The lowest [3,1]P° level of four electrons on a many-valley donor of charge 4: Temple's bound with correlated Gaussians

In an isotropic effective-mass model, four electrons with spin and valley labels are bound to a fixed charge Z = 4. In the continuum and in effective hartree, H = Σᵢ(pᵢ²/2 − 4/rᵢ) + Σᵢ<ⱼ 1/rᵢⱼ. The sector [3,1]P° has an orbital function of Young symmetry [3,1] (three electrons can share an orbital, but not four), L = 1 and odd parity, with multiplets at E₁ ≤ E₂ ≤ …. Enclose E₁.

Bounds and ranges are rounded outwards (lower ends down, upper ends up), with c, η and U rounded up, and ρ − U down. The tables' gaps and shares come from the printed numbers.

Without repulsion [3,1]P° begins with 1s³2p at −26; 1s³3p at −24.8889. With hydrogenic orbitals of charge ζ, the repulsion in 1s³2p [3,1]P° is, in Slater integrals, 3F⁰(1s,1s) + 3F⁰(1s,2p) − G¹(1s,2p)/3 = (15/8 + 59/81 − 112/6561)ζ ≤ 2.5864ζ. So E₁ ≤ (13/8)(ζ² − 8ζ) + 2.5864ζ, or −16.683 at ζ = 3.20. Temple's inequality needs a proved ρ ≤ E₂ above the trial energy U, and −24.8889 falls 8.2 short of this one. Bazley's inequality 1/r₁₂ ≥ P(P r₁₂ P)⁻¹P gives solvable Hamiltonians below H, where P projects on pairs from a set of hydrogenic and compact Slater-type orbitals. All omitted orbitals of each l are lowered to the first of them (marked ≥) and feel no repulsion, so the lowest state that uses one is infinitely degenerate, and caps every bound.
orbitals | states | cap (core + omitted orbitals) | E₁ ≥ | E₂ ≥
no repulsion | – | – | −26 | −24.8889
1s, 2p–3p | 16 | [3]S + ≥4p at −18.9858 | −18.9858 | −18.9858
1s, 2p–5p + 2 compact | 430 | [3]S + ≥6p at −18.0825 | −18.0825 | −18.0825
1s, 2p–5p + 5 compact | 2028 | [3]S + ≥6p at −17.7764 | −17.7764 | −17.7764
1s, 2p–5p + 9 compact | 7498 | [3]S + ≥6p at −17.6558 | −17.6558 | −17.6558
1s, 2p–7p + 9 compact | 13542 | [3]S + ≥8p at −17.5584 | −17.5699 | −17.5584
1s, 2p–7p + 14 compact | 36918 | [3]S + ≥8p at −17.5093 | −17.5193 | −17.5093
The best U will be about −17.4284, above every entry for E₂. We take ρ = −17.364, which is below the continuum (see the end), but isn't proved to be below E₂. So each lower bound in the next table is on the highest level E under ρ, which may not be E₁.

Let ψ be a normalized sum of Gaussians exp(−Σ aᵢⱼ rᵢ·rⱼ) times one component of a vector u, with u linear in the rᵢ, projected on [3,1]P°. Put U = ⟨H⟩, R = (H − U)ψ and σ = ‖R‖. No spectrum lies between E and ρ, so ⟨(H − E)(H − ρ)⟩ ≥ 0, which is Temple's E ≥ U − σ²/(ρ − U). Gaussians lack cusps, so it can pay to discount R at high momenta. Inserting a weight 1/(H + c) > 0 replaces σ² by (ρ + c)⟨R,(H + c)⁻¹R⟩. Split H into kinetic and potential energy, T + V. In this sector H ≥ −17.5193, so a dilation gives 0.91T + V ≥ −17.5193/0.91. Hence H + c ≥ 0.09(T + 4) for c = 19.62 ≥ 0.09 × 4 + 17.5193/0.91. As (ρ + c)/0.09 ≤ 25.1, the weighted bound is E ≥ U − 25.1η/(ρ − U), for any η ≥ ⟨R,(T + 4)⁻¹R⟩. In ball arithmetic, with gaps relative to a binding energy of about 0.128:
Gaussians | U | ρ − U | σ² | Temple | η | weighted | its gap | seconds
1 | −15.93 | not positive | 173 | no bound | 1.43 | no bound | – | 0.05
8 | −17.3932 | 0.0292 | 48.9 | −1693 | 0.0197 | −34.4 | 13000% | 0.8
30 | −17.4238 | 0.0598 | 20.5 | −361 | 0.00368 | −18.97 | 1200% | 4.4
80 | −17.42794 | 0.0639 | 8.55 | −152 | 4.66×10⁻⁴ | −17.611 | 143% | 18
200 | −17.428393 | 0.0643 | 2.81 | −61.2 | 4.18×10⁻⁵ | −17.4448 | 13% | 110
450 | −17.4284311 | 0.0644 | 0.978 | −32.7 | 4.91×10⁻⁶ | −17.43035 | 1.5% | 530

To get η, use 1/(T + 4) ≤ 2.61 Σ t·exp(−tT) over t = 0.1, 0.01, …. For three of the bases, here is ⟨R,exp(−tT)R⟩ with its rounded share of the sum. At all smaller t it's replaced by σ².
t | eight Gaussians | 80 Gaussians | 450 Gaussians
0.1 | 0.0112 (15%) | 1.94×10⁻⁴ (11%) | 2.25×10⁻⁶ (12%)
0.01 | 0.291 (39%) | 0.00584 (33%) | 6.29×10⁻⁵ (33%)
0.001 | 1.96 (26%) | 0.0541 (30%) | 5.16×10⁻⁴ (27%)
10⁻⁴ | 11.5 (15%) | 0.268 (15%) | 0.00251 (13%)
10⁻⁵ | 31.7 (4.2%) | 1.01 (5.7%) | 0.0108 (5.7%)
10⁻⁶ | – | – | 0.0431 (2.3%)
the rest | 48.9 (0.72%) | 8.55 (5.3%) | 0.978 (5.8%)

The last bound loses 25.1 × 4.91×10⁻⁶/0.0644 = 0.00191, where Temple's loses 0.978/0.0644 = 15.2. Down the ladder the residual's effective kinetic energy σ²/η runs 120, 2500, 5600, 18000, 67000, 200000, against ⟨T⟩ ≈ 17.4. The earlier U lie 1.0, 1.8, 1.3, 1.1 and 0.91 times their η above the last U, whereas the bound has to allow for an error of 390η.

Without a hypothesis we have only −17.5193 ≤ E₁ ≤ −17.4284311. Either E₁ ≥ −17.43035, or a second [3,1]P° level lies below −17.364. The [3,1]P° continuum starts at the lowest [3]S level of three electrons, which a separate calculation puts in [−17.300, −17.299]. So E₁ is bound by 0.128 to 0.221. Uncertified, ψ has ⟨rᵢ⟩ = 1.551, ⟨rᵢⱼ⟩ = 2.769, ⟨1/rᵢ⟩ = 2.5965 and ⟨1/rᵢⱼ⟩ = 1.114, so ⟨V⟩ = −16 × 2.5965 + 6 × 1.114 ≈ −34.86.

The same method at other charges:
Z | ρ without repulsion | ρ with Bazley's | Gaussians | U | η | weighted
6 | −56 | −44.228 | 450 | −44.7210746 | 6.83×10⁻⁶ | −44.721916
10 | −155.56 | −135.18 | 450 | −138.353710 | 1.12×10⁻⁵ | −138.354516
18 | −504 | −466.43 | 450 | −481.651193 | 2.80×10⁻⁵ | −481.65252